A particle in a convex triangle

The vertices are A(0, 0), B(4, 1) and C(0, 3). Bound the lowest eigenvalue λ of the continuum −∇² with hard walls.

Bounds are rounded outwards (lower ones down, upper ones up), and mean energies are rounded up. Gaps come from the printed bounds.

Each side has a linear function d that vanishes on it, and a point's distance from it is d/|∇d|.

side | function | length | value at (1, 3/2) | length/distance
AB | d₁ = 4y − x | √17 | 5 | 17/5
BC | d₂ = 6 − x − 2y | 2√5 | 2 | 5
CA | d₃ = x | 3 | 1 | 3

The area is S = 6, the perimeter P = 11.59524, and the last column adds up to Q = 11.400. As d₁ + 2d₂ + 3d₃ = 12, the inradius is R ≤ 12/(√17 + 2√5 + 3) ≤ 1.035. With j = 2.4048255… the first zero of J₀, the classical inequalities for convex regions give:

name | inequality | bound
Hersch | λ ≥ (π/2R)² | 2.303
Makai | λ ≥ (πP/4S)² | 2.303
Faber–Krahn | λ ≥ πj²/S | 3.028
Pólya–Szegő | λ ≤ j²Q/2S | 5.495
Pólya | λ ≤ (πP/2S)² | 9.216

Next, |∇ψ|² = (1/2)(∂xψ − ∂yψ)² + (1/2)(∂xψ + ∂yψ)². The longest chords in these directions are (12/5)×(1, −1) (between C and (12/5, 3/5)) and 2×(1, 1) (between A and (2, 2)). On a chord t×v, the squared derivative along v costs at least π²/t², so λ ≥ π²(25/288 + 1/8) ≥ 2.090.

Barta's bound is the infimum of −∇²φ/φ for a positive φ. With φ = d₁ d₂ d₃ that ratio is

14/(d₁d₂) + 2/(d₁d₃) + 2/(d₂d₃).

Exact Bernstein coefficients on 19 triangles show it to be at least 2.69. At (1, 1.3), where d = (4.2, 2.4, 1), it is 2.698. This bound is below Faber–Krahn's.

Crouzeix–Raviart elements prove λ₂ ≥ 8.11, so Temple's bound is mean − variance/(8.11 − mean). The trial states are d₁d₂d₃ times a polynomial. The mean energy and variance below belong to the polynomial that is best for Temple, and Rayleigh's upper bound has its own.

degree | terms | mean | variance | Temple | Rayleigh | gap/Rayleigh | time
0 | 1 | 4.473 | 11.1914 | 1.395 | 4.473 | 69% | 4 ms
1 | 3 | 4.220 | 5.915 | 2.699 | 4.219 | 36% | 5 ms
2 | 6 | 4.099 | 0.690 | 3.926 | 4.032 | 2.6% | 6 ms
4 | 15 | 4.0178 | 0.0707 | 4.0005 | 4.0036 | 0.077% | 20 ms
6 | 28 | 4.00333 | 0.00133 | 4.00300 | 4.00315 | 0.0037% | 20 ms
8 | 45 | 4.003141 | 0.000145 | 4.003105 | 4.003140 | 0.00087% | 30 ms

Lehmann–Goerisch with 286 quintic finite-element functions gives 4.00313915 ≤ λ ≤ 4.00313970.